Weighted cluster bounds for the Kondo lattice model on the cross-linked ladder at n = 13/8

Spin-½ electrons move on an infinite one-dimensional lattice with sites A and B in each cell. Each site i also has a localized spin ½, labelled i′. Each cell's bonds, with the far end's cell offset in brackets, are of three types:
  α (legs): A–A(1), B–B(1), with t = 1
  β (rungs): A–B, with t = 0.5
  γ (diagonals): A–B(1), B–A(1), with t = −0.2
Each site has five bonds.

  H = −Σ_bonds t T_ij + Σ_sites J_K S_i·S_i′,

with T_ij = Σ_σ (c†_iσ c_jσ + h.c.), n_i = n_i↑ + n_i↓ and S_i the spin at i. Here J_K = 6. There are n = 13/8 electrons per site, or 13/4 per cell, and e is the ground-state energy per site. How well do clusters of 2 to 5 sites, and stars, bound e from below?

Bounds are rounded outwards (lower ones down, upper ones up), and levels are rounded down unless marked “about”. Unless stated otherwise, gaps and percentages come from the printed numbers.

Single bonds. Sharing each site's terms equally among its bonds writes H − μ Σ n_i, with μ = 5.1, as a sum of two-site operators h.
  α, 2 per cell: h = −T_12 + 1.2(S_1·S_1′ + S_2·S_2′) − 1.02(n_1 + n_2). With N = 0 to 4 electrons the lowest levels are 0, −2.72, −4.5100, −4.76 and −4.08.
  β, 1 per cell: h = −0.5 T_12 + 1.2(S_1·S_1′ + S_2·S_2′) − 1.02(n_1 + n_2). The levels are 0, −1.32 − 0.1√91 ≥ −2.2740, −3.9909, −3.36 − 0.1√91 ≥ −4.3140 and −4.08.
  γ, 2 per cell: h = 0.2 T_12 + 1.2(S_1·S_1′ + S_2·S_2′) − 1.02(n_1 + n_2). The levels are 0, −1.32 − 0.2√13 ≥ −2.0412, −3.8626, −3.36 − 0.2√13 ≥ −4.0812 and −4.08.
A cell has ⟨Σ n_i⟩ = 3.25, so e ≥ [2 × (−4.76) − 4.314 + 2 × (−4.0812) + 5.1 × 3.25]/2 = −2.7107.

Stars. Give each site its own terms, with μ = 5, and half of each of its bonds. Its neighbours then enter through a single orbital 2, with hopping ½√(Σt²).
  Σt² = 2 × 1² + 0.5² + 2 × 0.2², so h = −√0.5825 T_12 + 6 S_1·S_1′ − 5 n_1, with lowest levels 0, −9.5610, −10.4507, −9.75 − 0.05√258 ≥ −10.5532 and −10 for N = 0 to 4.
So e ≥ [2 × (−10.5532) + 5 × 3.25]/2 = −2.4282.

Upper bounds come from trial states. Uncorrelated sites, filled at random so as to minimize just the on-site terms, have energy −1.6875. A Fermi sea among frozen local spins (hardly any net spin) gives e ≤ −1.2285. Matrix-product states of bond dimension 16, 40 and 100 give e ≤ −2.0742, −2.0908 and −2.0941, the last with Sᶻ = 5/8 per cell. A gap is the distance from a lower bound to −2.0941, relative to the energy −1.6875 + 2.0941 = 0.4066 gained over the uncorrelated sites.

Anderson's clusters. Averaging a ground state over the lattice's symmetries keeps its energy and gives equivalent terms equal means. All sites are equivalent. So if a cluster operator h has the same total coefficient, for each type of term, as one cell of H − μ Σ n_i, then 2e − 3.25μ = ⟨h⟩, which is at least the lowest level λ of h over all sectors of particle number and Sᶻ. Each bound has its own best μ, and a cluster's means refer to a mixture of the lowest states of h with the right density. The table gives the lower bound on e when each total is shared equally, and when the shares are optimized. Sites are named by position, so B1 is site B of cell 1.
row | sites | shape | bonds | largest sector | equal weights | optimized | gap | seconds
(a) | A0 B0 A1 | triangle | 1α 1β 1γ | 56 | −2.4812 | −2.3942 | 74% | <0.1
(b) | A0 B0 A1 B1 | complete graph | 2α 2β 2γ | 346 | −2.2921 | −2.2921 | 49% | 0.1
(c) | A0 B0 A1 B1 A2 | five triangles | 3α 2β 3γ | 2252 | −2.2440 | −2.2032 | 27% | 3

Number the sites as listed, from 1. Row (a) has bonds α 13, β 12, γ 23. In its certificate, at μ = 5.28, h is the sum over rows of the coefficient times the average of the operators.
operators | equal share | mean at equal shares (uncertified) | optimized coefficient, rounded
S_i·S_i′, total 12:
  S_1·S_1′ | 1/3 | −0.32 | 5
  S_2·S_2′ | 1/3 | −0.12 | 2.08
  S_3·S_3′ | 1/3 | −0.32 | 4.92
n_i, total −10.56:
  n_1 | 1/3 | 1.52 | −4.66
  n_2 | 1/3 | 1.83 | −1.36
  n_3 | 1/3 | 1.53 | −4.54
The terms that leave no choice add −2 T_13 − 0.5 T_12 + 0.4 T_23.
With 0, 1, 2, … electrons the lowest levels are about 0.00, −9.74, −17.27, −20.25, −21.946, −21.949, −21.12. The proved minimum gives e ≥ [−21.9487 + 5.28 × 3.25]/2 ≥ −2.3944. A separate certificate, not shown, has less rounded coefficients, and its own minimum over all particle numbers gives −2.3942. Equal weights let ⟨n_2⟩ exceed ⟨n_1⟩ by 0.31, and the optimum brings both to about 1.63.

Reweighting (a) gains 0.0870, or 22% of its gap at equal weights. By the unrounded bounds of separate runs, reweighting only n_i gives 86% of that gain and only S_i·S_i′ gives 72%.

The gap 0.3001 of (a) splits among the terms of H by the difference of their uncertified means:
term | coefficient per site | mean in the bound | in the best trial state | part of the gap
T_ij on α bonds | −1 | 0.63314 | 0.40774 | 0.2254
T_ij on β bonds | −0.25 | 0.47158 | 0.21988 | 0.0629
T_ij on γ bonds | 0.2 | −0.45987 | −0.10816 | 0.0703
S_i·S_i′ | 6 | −0.25852 | −0.26830 | −0.0587
These approximate parts add up to 0.2999.

Result: −2.2032 ≤ e ≤ −2.0941, a gap of 27%. The lower bound comes from row (c), by a separate certificate that is not shown.